Tsirelson's bound for a Bell operator with 5 + 5 observables

Hermitian operators Aᵢ on one system and Bⱼ on another all square to 1. Let E₀ be the least mean of H over all such operators and all states. Does the bound for numbers ±1 still hold?
  (a) H = A₁(B₁ + B₂ + B₃) + A₂(B₁ + B₄) + A₃(B₁ − B₄ + B₅) + A₄(B₂ − B₃ − B₄ + B₅) + A₅(B₂ + B₄ + B₅)
  (b) H = A₁(2B₁ + 2B₂ + 2B₃) + A₂(B₁ − 2B₄) + A₃(2B₁ + 2B₄ + B₅) + A₄(2B₂ − B₃ − 2B₄ − 2B₅) + A₅(B₂ − B₄ + 2B₅)
  (c) H = A₁(B₁ + B₂ + B₃) + A₂(B₁ − B₄) + A₃(2B₁ + B₄ + B₅) + A₄(2B₂ + 2B₃ − 2B₄ − 2B₅) + A₅(2B₂ − 2B₄ + B₅)

Bounds are rounded outwards (lower ones down, upper ones up). Percentages come from the rounded numbers as printed.

(a) Write H = Σ AᵢCᵢ. With numbers ±1, the best A's give −Σ|Cᵢ|, and B₁ = 1 loses nothing. The signs of the B's give Σ|Cᵢ| = 9 for +++++, 9 for ++++−, 9 for +++−+, 5 for +++−−, 9 for ++−++, 5 for ++−+−, 9 for ++−−+, 5 for ++−−−, 7 for +−+++, 9 for +−++−, 5 for +−+−+, 7 for +−+−−, 5 for +−−++, 7 for +−−+−, 7 for +−−−+, 5 for +−−−−. So classically H ≥ −9.

For operators, with braces for anticommutators,
  C₁² = 3 + {B₁, B₂} + {B₁, B₃} + {B₂, B₃}
  C₂² = 2 + {B₁, B₄}
  C₃² = 3 − {B₁, B₄} + {B₁, B₅} − {B₄, B₅}
  C₄² = 4 − {B₂, B₃} − {B₂, B₄} + {B₂, B₅} + {B₃, B₄} − {B₃, B₅} − {B₄, B₅}
  C₅² = 3 + {B₂, B₄} + {B₂, B₅} + {B₄, B₅}
Weights are chosen roughly in proportion to 1/√⟨Cᵢ²⟩ at a numerical minimum of ⟨H⟩. The anticommutators cancel or fit into squares: W = 2C₁² + 4C₂² + 3C₃² + 2C₄² + 3C₅² = 40 + 2{B₁, B₂} + 2{B₁, B₃} + {B₁, B₄} + 3{B₁, B₅} + {B₂, B₄} + 5{B₂, B₅} + 2{B₃, B₄} − 2{B₃, B₅} − 2{B₄, B₅} = 67 − [(1/3)(−2B₁ + 3B₃ − 2B₄ + 2B₅)² + (5/12)(−B₁ − 3B₂ + 2B₄ + 4B₅)² + (1/4)(−3B₁ + 3B₂ + 2B₄)² + (B₁ − B₂)²] ≤ 67. As ⟨AᵢCᵢ⟩² ≤ ⟨Cᵢ²⟩, Cauchy–Schwarz gives ⟨H⟩² ≤ (1/2 + 1/4 + 1/3 + 1/2 + 1/3)·67 = 1541/12, and E₀ ≥ −11.3322.

In a singlet, spin components along unit vectors a and b have the mean product −a·b, so an Aᵢ along Cᵢ gives minus its length. With Pauli matrices Z and X, take B₁ = Z, B₂ = (4/5)Z + (3/5)X, B₃ = (3/5)Z − (4/5)X, B₄ = (3/5)Z − (4/5)X, B₅ = (3/5)Z + (4/5)X. Then
  C₁ = (12/5)Z − (1/5)X, of length √145/5
  C₂ = (8/5)Z − (4/5)X, of length 4√5/5
  C₃ = Z + (8/5)X, of length √89/5
  C₄ = (1/5)Z + 3X, of length √226/5
  C₅ = 2Z + (3/5)X, of length √109/5
and ⟨H⟩ ≤ −11.1786, which breaks the classical bound.

Hence −11.3322 ≤ E₀ ≤ −11.1786, a gap of 7.1% of the trial state's violation of the classical bound (11.1786 − 9 = 2.1786).

(b) The signs of the B's give Σ|Cᵢ| = 17 for +++++, 13 for ++++−, 15 for +++−+, 15 for +++−−, 11 for ++−++, 11 for ++−+−, 13 for ++−−+, 13 for ++−−−, 15 for +−+++, 13 for +−++−, 11 for +−+−+, 9 for +−+−−, 13 for +−−++, 11 for +−−+−, 9 for +−−−+, 11 for +−−−−. So classically H ≥ −17.

For operators,
  C₁² = 12 + 4{B₁, B₂} + 4{B₁, B₃} + 4{B₂, B₃}
  C₂² = 5 − 2{B₁, B₄}
  C₃² = 9 + 4{B₁, B₄} + 2{B₁, B₅} + 2{B₄, B₅}
  C₄² = 13 − 2{B₂, B₃} − 4{B₂, B₄} − 4{B₂, B₅} + 2{B₃, B₄} + 2{B₃, B₅} + 4{B₄, B₅}
  C₅² = 6 − {B₂, B₄} + 2{B₂, B₅} − 2{B₄, B₅}
Then W = 2C₁² + 5C₂² + 3C₃² + 2C₄² + 4C₅² = 126 + 8{B₁, B₂} + 8{B₁, B₃} + 2{B₁, B₄} + 6{B₁, B₅} + 4{B₂, B₃} − 12{B₂, B₄} + 4{B₃, B₄} + 4{B₃, B₅} + 6{B₄, B₅} = 202 − [(2/7)(−4B₁ + 7B₂ − 2B₃ + 6B₄)² + (2/7)(−3B₁ − 2B₃ − 3B₄ + 7B₅)² + (8/7)(2B₁ − 2B₃ + B₄)² + (4/77)(11B₁ − 13B₃)² + (4/11)B₃²] ≤ 202. So ⟨H⟩² ≤ (1/2 + 1/5 + 1/3 + 1/2 + 1/4)·202 = 10807/30, and E₀ ≥ −18.9799.

Take B₁ = Z, B₂ = (3/5)Z + (4/5)X, B₃ = Z, B₄ = −X, B₅ = (4/5)Z − (3/5)X. Then
  C₁ = (26/5)Z + (8/5)X, of length 2√185/5
  C₂ = Z + 2X, of length √5
  C₃ = (14/5)Z − (13/5)X, of length √365/5
  C₄ = −(7/5)Z + (24/5)X, of length 5
  C₅ = (11/5)Z + (3/5)X, of length √130/5
and ⟨H⟩ ≤ −18.7780, which breaks the classical bound.

Hence −18.9799 ≤ E₀ ≤ −18.7780, a gap of 11% of the trial state's violation of the classical bound (18.778 − 17 = 1.778).

(c) The signs of the B's give Σ|Cᵢ| = 8 for +++++, 10 for ++++−, 16 for +++−+, 16 for +++−−, 10 for ++−++, 4 for ++−+−, 10 for ++−−+, 10 for ++−−−, 12 for +−+++, 8 for +−++−, 6 for +−+−+, 8 for +−+−−, 16 for +−−++, 12 for +−−+−, 10 for +−−−+, 4 for +−−−−. So classically H ≥ −16.

For operators,
  C₁² = 3 + {B₁, B₂} + {B₁, B₃} + {B₂, B₃}
  C₂² = 2 − {B₁, B₄}
  C₃² = 6 + 2{B₁, B₄} + 2{B₁, B₅} + {B₄, B₅}
  C₄² = 16 + 4{B₂, B₃} − 4{B₂, B₄} − 4{B₂, B₅} − 4{B₃, B₄} − 4{B₃, B₅} + 4{B₄, B₅}
  C₅² = 9 − 4{B₂, B₄} + 2{B₂, B₅} − 2{B₄, B₅}
Then W = 3C₁² + 5C₂² + 3C₃² + C₄² + 2C₅² = 71 + 3{B₁, B₂} + 3{B₁, B₃} + {B₁, B₄} + 6{B₁, B₅} + 7{B₂, B₃} − 12{B₂, B₄} − 4{B₃, B₄} − 4{B₃, B₅} + 3{B₄, B₅} = 137 − [(1/9)(−6B₁ + 4B₃ − 3B₄ + 9B₅)² + (1/9)(3B₁ − 9B₂ − B₃ − 9B₄)² + (1/10)(10B₂ − 8B₃ + 3B₄)² + (1/6390)(202B₃ + 213B₄)² + (208/639)B₃²] ≤ 137. So ⟨H⟩² ≤ (1/3 + 1/5 + 1/3 + 1 + 1/2)·137 = 9727/30, and E₀ ≥ −18.0065.

Take B₁ = Z, B₂ = (1/2)Z + (√3/2)X, B₃ = (1/2)Z + (√3/2)X, B₄ = −(1/2)Z − (√3/2)X, B₅ = (1/2)Z − (√3/2)X. Then
  C₁ = 2Z + √3 X, of length √7
  C₂ = (3/2)Z + (√3/2)X, of length √3
  C₃ = 2Z − √3 X, of length √7
  C₄ = 2Z + 4√3 X, of length 2√13
  C₅ = (5/2)Z + (3√3/2)X, of length √13
and ⟨H⟩ = −√3 − 2√7 − 3√13 ≤ −17.8402, which breaks the classical bound.

Hence −18.0065 ≤ E₀ ≤ −17.8402, a gap of 9.0% of the trial state's violation of the classical bound (17.8402 − 16 = 1.8402).